Covering a molecule with small reduced density matrices: the valence electrons of CCl⁻ at 1.69 Å

CCl⁻, with its nuclei 1.69 Å apart along z. We keep 12 electrons in 8 localized RHF/cc-pVDZ orbitals, and freeze the other 12. Filled in the mean field: 1 = s(Cl), 2 = s(C), 3 = px(C), 4 = σ(C–Cl), 5 = py(Cl), 6 = px(Cl). Empty: 7 = py(C), 8 = σ*(C–Cl).

H = Σ h_pq E_pq + ½ Σ (pq|rs)(E_pq E_rs − δ_qr E_ps), where E_pq = a_p†a_q + b_p†b_q, and a and b annihilate up and down electrons. Our bounds are for this finite model, defined by these rounded integrals, with h_pq = h_qp, (pq|rs) = (qp|rs) = (rs|pq) and all others zero. Repulsion integrals under 10 were replaced by their mean field. All energies are in millihartree.
h11 = −4837, h22 = −3960, h33 = −3848, h44 = −5313, h55 = −4478, h66 = −4457, h77 = −3998, h88 = −4229, h12 = 73, h14 = −309, h18 = 227, h24 = −249, h28 = −352, h36 = −118, h48 = 111, h57 = 56
(11|11) = 626, (11|22) = 216, (11|33) = 241, (11|44) = 414, (11|55) = 489, (11|66) = 518, (11|77) = 260, (11|88) = 357, (22|22) = 584, (22|33) = 507, (22|44) = 373, (22|55) = 259, (22|66) = 240, (22|77) = 542, (22|88) = 470, (33|33) = 520, (33|44) = 412, (33|55) = 283, (33|66) = 271, (33|77) = 495, (33|88) = 466, (44|44) = 661, (44|55) = 462, (44|66) = 451, (44|77) = 430, (44|88) = 541, (55|55) = 496, (55|66) = 455, (55|77) = 309, (55|88) = 382, (66|66) = 528, (66|77) = 280, (66|88) = 371, (77|77) = 589, (77|88) = 500, (88|88) = 559
(14|14) = 22, (15|15) = 86, (16|16) = 100, (17|17) = 10, (18|18) = 33, (23|23) = 96, (24|24) = 15, (27|27) = 103, (28|28) = 60, (34|34) = 22, (37|37) = 26, (38|38) = 26, (45|45) = 45, (46|46) = 35, (47|47) = 14, (48|48) = 118, (56|56) = 27, (57|57) = 34, (58|58) = 16, (68|68) = 15, (78|78) = 31
(11|14) = −11, (11|18) = 39, (11|28) = 46, (11|36) = −12, (11|48) = −100, (11|57) = −73, (22|12) = −11, (22|18) = −41, (22|28) = −47, (22|48) = 108, (22|57) = 64, (33|12) = −14, (33|18) = −43, (33|24) = 25, (33|28) = 10, (33|36) = 11, (33|48) = 97, (33|57) = 53, (44|12) = −16, (44|14) = 42, (44|18) = −59, (44|24) = 33, (44|28) = 71, (44|36) = 23, (44|48) = −18, (55|14) = 27, (55|18) = −16, (55|28) = 46, (55|48) = −74, (55|57) = −52, (66|14) = 24, (66|28) = 46, (66|48) = −87, (66|57) = −50, (77|12) = −15, (77|18) = −45, (77|24) = 25, (77|48) = 106, (77|57) = 66, (88|12) = −14, (88|14) = 15, (88|18) = −48, (88|24) = 28, (88|28) = 36, (88|36) = 12, (88|48) = 66, (88|57) = 28
(13|16) = −11, (14|18) = −23, (14|48) = −17, (15|17) = −29, (15|45) = 33, (15|58) = −16, (16|34) = 13, (16|46) = 31, (16|68) = −16, (17|45) = −11, (18|48) = −12, (18|57) = −11, (23|34) = 23, (23|38) = 21, (23|46) = 13, (24|28) = 25, (24|48) = 21, (25|27) = 20, (27|45) = 20, (27|47) = 18, (27|78) = 23, (34|38) = 19, (34|46) = 16, (45|58) = −19, (45|78) = 19, (46|68) = −21, (47|78) = 18, (48|57) = 48

We want to raise a lower bound on the energy E of the lowest singlet by treating small clusters of orbitals exactly. Which clusters should they be, and how much does it matter that they agree where they overlap? The variational 2-RDM (two-electron reduced density matrix) lower bound, or bootstrap, is a semidefinite program. Its unknowns are the one- and two-body moments (expectation values), and it minimizes ⟨H⟩ under conditions that the true state meets. The moments that it finds, the minimizer, need not be those of any state. They can be taken real, and averaged over spin rotations and the changes of orbitals' signs that leave H unchanged. We start with the sum rules ⟨N⟩ = 12, ⟨E_pq N⟩ = 12⟨E_pq⟩ and ⟨S²⟩ = 0, and with ⟨O†O⟩ ≥ 0 for every O that removes two electrons (the P condition), adds two (Q) or moves one (G). At each step we try several further conditions, and keep the cheapest that gains at least three quarters as much as the best.

For orbital 1, say, α1 = a1†a1, β1 = b1†b1, α1′ = 1 − α1, n1 = E11, m1 = 2 − n1, S1 is its spin, and z1, s1 and d1 project on zero, single and double occupation. A configuration lists the number of electrons in each orbital. The upper bound comes from a trial state, here the lowest singlet eigenvector, at −28940.361. Its main configurations, with their weights rounded down, are 22222200 94.0%, 22022220 2.5%, 20222220 1.3%, 22211211 0.47%, 22202202 0.44%, 22122120 0.29%. Numbers are computed in floating point unless they are called proved. Proved bounds are rounded outwards. Unproved energies and gains can be off by 1 in their last digit, as we round them so that they add up. Working uses the printed numbers, an expectation value given without working uses the unrounded moments, and a 0 may be a small number rounded.

Step 1. P, Q and G give −28941.908, which leaves a gap of 1.547. We show a few of the moments, rounded, in units of 10⁻⁴. We mostly pick ones that differ a lot from the trial state's, or that a test below depends on.
moment | meaning | trial state | minimizer
d8 | σ*(C–Cl) doubly occupied | 86 | 103
m3 | holes in px(C) | 567 | 649
n7 | electrons in py(C) | 948 | 1086
S1·S4 | spin correlation of s(Cl) and σ(C–Cl) | −4 | −5
E82² | a pair from s(C) to σ*(C–Cl) | −863 | −1020
E84² | a pair from σ(C–Cl) to σ*(C–Cl) | −1339 | −1448
E82m4 | an electron from s(C) to σ*(C–Cl), times holes in σ(C–Cl) | 5 | 26
Against the trial state, the minimizer changes the terms of H that move no electrons by +3.51. Among the others, it saves most on moving a pair from σ(C–Cl) to σ*(C–Cl) (−1.28), then a pair from s(C) to σ*(C–Cl) (−0.94), then an electron from s(C) to σ*(C–Cl) (−0.61).

Erdahl's T1 condition is ⟨O†O + OO†⟩ ≥ 0 for any sum O of products of three annihilators. The three-body terms cancel. T2 is like T1, but for products of a creator followed by two annihilators. The negative eigenvalues of the whole T1 matrix, over spin orbitals, add up to −134 in those units, with most weight on products of the orbitals 278 (23%), 488 (17%), 448 (14%) and 277 (12%). Those of T2 add up to −1740, led by 4†27 (6%), 2†48 (6%), 7†48 (5%) and 8†78 (4%).

To find the numbered tests, we scan thousands of simple inequalities at the minimizer, and pick a few that it breaks, favouring short ones with a large estimated gain.

(1) This tests the amplitude for moving an electron from s(C) to σ*(C–Cl) with the T2 operators u = b8†a4a8, v = b2†a4a8 and w = b4†a2a8, writing (u,v) for ⟨u†v + vu†⟩.
(u,u) = ⟨α4α8β8′ + α4′α8′β8⟩ = ⟨½ n8 − d8 + ⅔ S4·S8⟩ = ½(242) − 103 + ⅔(−30) = −2, which is already impossible
(v,v) = ⟨β2′α4α8 + β2α4′α8′⟩ = ⟨½ m4 − ¼ m2m4 + ¼ m2n8 − ¼ m4n8 + ⅓ S2·S4 + ⅓ S2·S8 + ⅓ S4·S8⟩ = ½(184) − ¼(77) + ¼(150) − ¼(317) + ⅓(−6) + ⅓(−5) + ⅓(−30) ≈ 17.3
(w,w) = ⟨α2β4′α8 + α2′β4α8′⟩ = ⟨½ m2 − ¼ m2m4 − ¼ m2n8 + ¼ m4n8 + ⅓ S2·S4 + ⅓ S2·S8 + ⅓ S4·S8⟩ = ½(338) − ¼(77) − ¼(150) + ¼(317) + ⅓(−6) + ⅓(−5) + ⅓(−30) ≈ 178
(u,v) = ⟨b8†b2α4′ − b8†b2α8⟩ = ⟨−½ E82n8 + ⅓ E82m4 − ⅙ E84E42⟩ = −½(−6) + ⅓(26) − ⅙(−1) ≈ 11.8
(u,w) = ⟨−a2†b8†b4a4⟩ = ⟨−½ E24E84⟩ = −½(5) = −2.5
(v,w) = ⟨−a4†b4†b2a2⟩ = ⟨−½ E42²⟩ = −½(101) = −50.5
For O = 6u − 4v − w, (O,O) = 36(−2) + 16(17.3) + 178 − 48(11.8) − 12(−2.5) + 8(−50.5) ≈ −558, which is impossible. The trial state gives 200.

(2) An odd number of electrons in s(Cl) and σ(C–Cl) leaves a net spin. With Y = m1 + m4 − 1 and T = S1 + S4 + 2 S8, Y + 2Tz is odd, so its square is at least 1, and averaging over rotations gives 3Y² + 4T² ≥ 3.
⟨Y²⟩ = ⟨1 − m1 − m4 + 2 z1 + 2 z4 + 2 m1m4⟩ = 10000 − 18 − 184 + 2(3) + 2(56) + 2(7) = 9930
⟨T²⟩ = ⟨¾ s1 + ¾ s4 + 3 s8 + 2 S1·S4 + 4 S1·S8 + 4 S4·S8⟩ = ¾(12) + ¾(71) + 3(36) + 2(−5) + 4(−3) + 4(−30) = 28.25
⟨3Y² + 4T² − 3⟩ = 3(9930) + 4(28.25) − 30000 = −97, which is impossible. The trial state gives 79.

We can ask that a few orbitals have a positive reduced density matrix, with only the electron numbers and spins that the other orbitals can complete. Its higher moments are new unknowns, shared with any other condition on those orbitals.
A condition's cost is its number of Lagrange multipliers: one for an equation or inequality, and r(r + 1)/2 for each spin block with r rows, which makes 6304 for P, Q and G. Its least eigenvalue is that of its matrix at the current minimizer, in the moments' units, with a row for each distinct product of operators. Its gain is the rise in the bound when we add it and solve again. A density matrix has a row for each allowed state. Higher moments are chosen to make the least eigenvalue as large as possible, even where kept conditions share them.
We rank the small sets of orbitals by an estimate of their gain, and try the leading ones and a few others. Once we have kept two sets of four orbitals, we rank only sets of three, and try a set of four only if a test points to it or it was a runner-up in the last step.
condition | cost | least eigenvalue | gain
density matrix of {1,4,5} | 91 | −0.01 | 0.001
density matrix of {1,4,8} | 91 | −0.48 | 0.063
density matrix of {2,4,7} | 91 | −2.1 | 0.223
density matrix of {2,4,8} | 91 | −2.0 | 0.484
density matrix of {1,2,4,8} | 507 | −1.2 | 0.620
density matrix of {2,4,7,8} | 507 | −1.8 | 0.845
We keep the density matrix of {2,4,7,8}, and the gap falls to 0.702.

T2′ extends T2 by letting each of its two squares add its own single annihilators, on any of the same orbitals, to O. Braces limit O to some orbitals. Doublet or quartet limits O to that spin. An independent density matrix keeps its higher moments to itself, which matters only if it has two or more orbitals in common with another.
How much of that density matrix was needed? Each of these follows from it, and is tried in its place.
condition | cost | least eigenvalue | gain | part of its gain
T1 on {2,4,7,8} | 220 | −5.6 | 0.018 | 2%
quartet T2 on {2,4,7,8} | 300 | −19 | 0.486 | 58%
density matrices of {2,4,7}, {2,4,8}, {2,7,8} and {4,7,8} | 364 | −2.4 | 0.704 | 83%
independent density matrices of {2,4,7}, {2,4,8}, {2,7,8} and {4,7,8} | 364 | – | 0.679 | 80%
T2′ on {2,4,7,8} | 2928 | −30 | 0.610 | 72%
T1 on {2,4,7,8} plus T2′ on {2,4,7,8} | 3148 | – | 0.610 | 72%

Step 2. The unit is now 10⁻⁵.
moment | meaning | trial state | minimizer
d8 | σ*(C–Cl) doubly occupied | 861 | 918
m3 | holes in px(C) | 5667 | 6461
n7 | electrons in py(C) | 9484 | 10493
z3 | px(C) empty | 2673 | 3010
E63 | an electron from px(C) to px(Cl) | 1325 | 1597

(3) This tests the spins and occupations of px(C), px(Cl) and py(C) with the T2 operators u = b3†a3a7, v = b5†a5a7 and w = b6†a6a7.
(u,u) = ⟨α3β3′α7 + α3′β3α7′⟩ = ⟨½ m3 − z3 + ⅔ S3·S7⟩ = ½(6461) − 3010 + ⅔(−39) = 194.5
(v,v) = ⟨α5β5′α7 + α5′β5α7′⟩ = ⟨½ m5 − z5 + ⅔ S5·S7⟩ = ½(932) − 145 + ⅔(−488) ≈ −4.3, which is already impossible
(w,w) = ⟨α6β6′α7 + α6′β6α7′⟩ = ⟨½ m6 − z6 + ⅔ S6·S7⟩ = ½(455) − 14 + ⅔(4) ≈ 216
(u,v) = ⟨−a3†b5†b3a5⟩ = ⟨⅔ S3·S5⟩ = ⅔(14) ≈ 9.3
(u,w) = ⟨−a3†b6†b3a6⟩ = ⟨⅔ S3·S6⟩ = ⅔(−317) ≈ −211
(v,w) = ⟨−a5†b6†b5a6⟩ = ⟨⅔ S5·S6⟩ = ⅔(0) = 0
For O = u − v + w, (O,O) = 194.5 + (−4.3) + 216 − 2(9.3) + 2(−211) − 2(0) ≈ −34, which is impossible. The trial state gives 0.8.

(4) An odd number of electrons in s(Cl), s(C) and σ(C–Cl) leaves a net spin. With Y = m1 + m2 + m4 − 1 and T = S1 + S2 + S4 + 2 S8, Y + 2Tz is odd, so 3Y² + 4T² ≥ 3.
⟨Y²⟩ = ⟨1 − m1 − m2 − m4 + 2 z1 + 2 z2 + 2 z4 + 2 m1m2 + 2 m1m4 + 2 m2m4⟩ = 100000 − 168 − 3238 − 1623 + 2(27) + 2(1556) + 2(502) + 2(16) + 2(59) + 2(89) = 99469
⟨T²⟩ = ⟨¾ s1 + ¾ s2 + ¾ s4 + 3 s8 + 2 S1·S2 + 2 S1·S4 + 4 S1·S8 + 2 S2·S4 + 4 S2·S8 + 4 S4·S8⟩ = ¾(114) + ¾(126) + ¾(619) + 3(548) + 2(1) + 2(−44) + 4(−38) + 2(−33) + 4(−55) + 4(−354) ≈ 348
⟨3Y² + 4T² − 3⟩ = 3(99469) + 4(348) − 300000 = −201, which is impossible. The trial state gives 251.

condition | cost | least eigenvalue | gain if independent | gain
density matrix of {1,5,8} | 91 | 0.01 | – | 0.000
density matrix of {3,4,8} | 91 | −4.2 | 0.028 | 0.028
density matrix of {3,6,7} | 91 | −1.3 | – | 0.011
density matrix of {5,7,8} | 91 | −2.7 | 0.043 | 0.055
density matrix of {1,2,4,8} | 507 | −1.5 | 0.098 | 0.102
density matrix of {2,3,4,8} | 507 | −3.7 | 0.109 | 0.111
density matrix of {3,5,6,7} | 507 | −0.96 | – | 0.017
We keep the density matrix of {2,3,4,8}, and the gap falls to 0.591.

Step 3.
moment | meaning | trial state | minimizer
m3 | holes in px(C) | 5667 | 6092
n7 | electrons in py(C) | 9484 | 10057
z5 | py(Cl) empty | 100 | 151
S5·S7 | spin correlation of py(Cl) and py(C) | −502 | −484
E84² | a pair from σ(C–Cl) to σ*(C–Cl) | −13390 | −13735

The negative eigenvalues of T1 add up to −138, led by 488 (38%), 588 (25%), 688 (9%) and 478 (8%). Those of T2 add up to −4125, led by 3†58 (3%), 2†57 (3%), 4†37 (3%) and 5†37 (3%).

(5) The spin of py(C) can couple to py(Cl) only while that holds one electron, and S5·S7 is −¾ in a singlet and ¼ in a triplet. So S5·S7 ≥ −¾ s5.
⟨¾ s5 + S5·S7⟩ = ¾(628) + (−484) = −13, which is impossible. The trial state gives 0.4.

condition | cost | least eigenvalue | gain if independent | gain
density matrix of {5,7} | 15 | −2.2 | – | 0.006
density matrix of {1,2,5} | 91 | 0.11 | – | 0.000
density matrix of {2,5,7} | 91 | −1.4 | 0.040 | 0.061
density matrix of {4,5,7} | 91 | −2.2 | 0.062 | 0.081
density matrix of {5,7,8} | 91 | −2.4 | 0.067 | 0.083
density matrix of {1,2,4,8} | 507 | −0.81 | 0.051 | 0.059
The last addition has raised the gain of the density matrix of {5,7,8} from 0.055 to 0.083. We keep the density matrix of {5,7,8}, and the gap falls to 0.508.

In one more step we solve with 6 conditions, but the one that we would keep narrows the gap by only 2%. We stop without it.

These three additions cost 1105. Leaving out each addition in turn would lose 0.273, 0.139 and 0.083. For comparison, P, Q and G would leave 1.024 with all of T1 at a cost of 15792, or 0.040 with all of T2′ at a cost of 164856.

For the conditions that we kept, the Lagrange multipliers write H as a constant plus terms with nonnegative expectation values (a sum-of-squares certificate, too long to print). Rounding them and the trial state, checking in exact arithmetic and rounding the result outwards proves −28940.869 ≤ E ≤ −28940.360.
Evaluating the certificate in the trial state shows where the remaining gap is, rounded so as to add up: 0.040 in P, 0.172 in Q, 0.235 in G, 0.021 in the density matrix of {2,4,7,8}, 0.027 in the density matrix of {2,3,4,8} and 0.013 in the density matrix of {5,7,8}.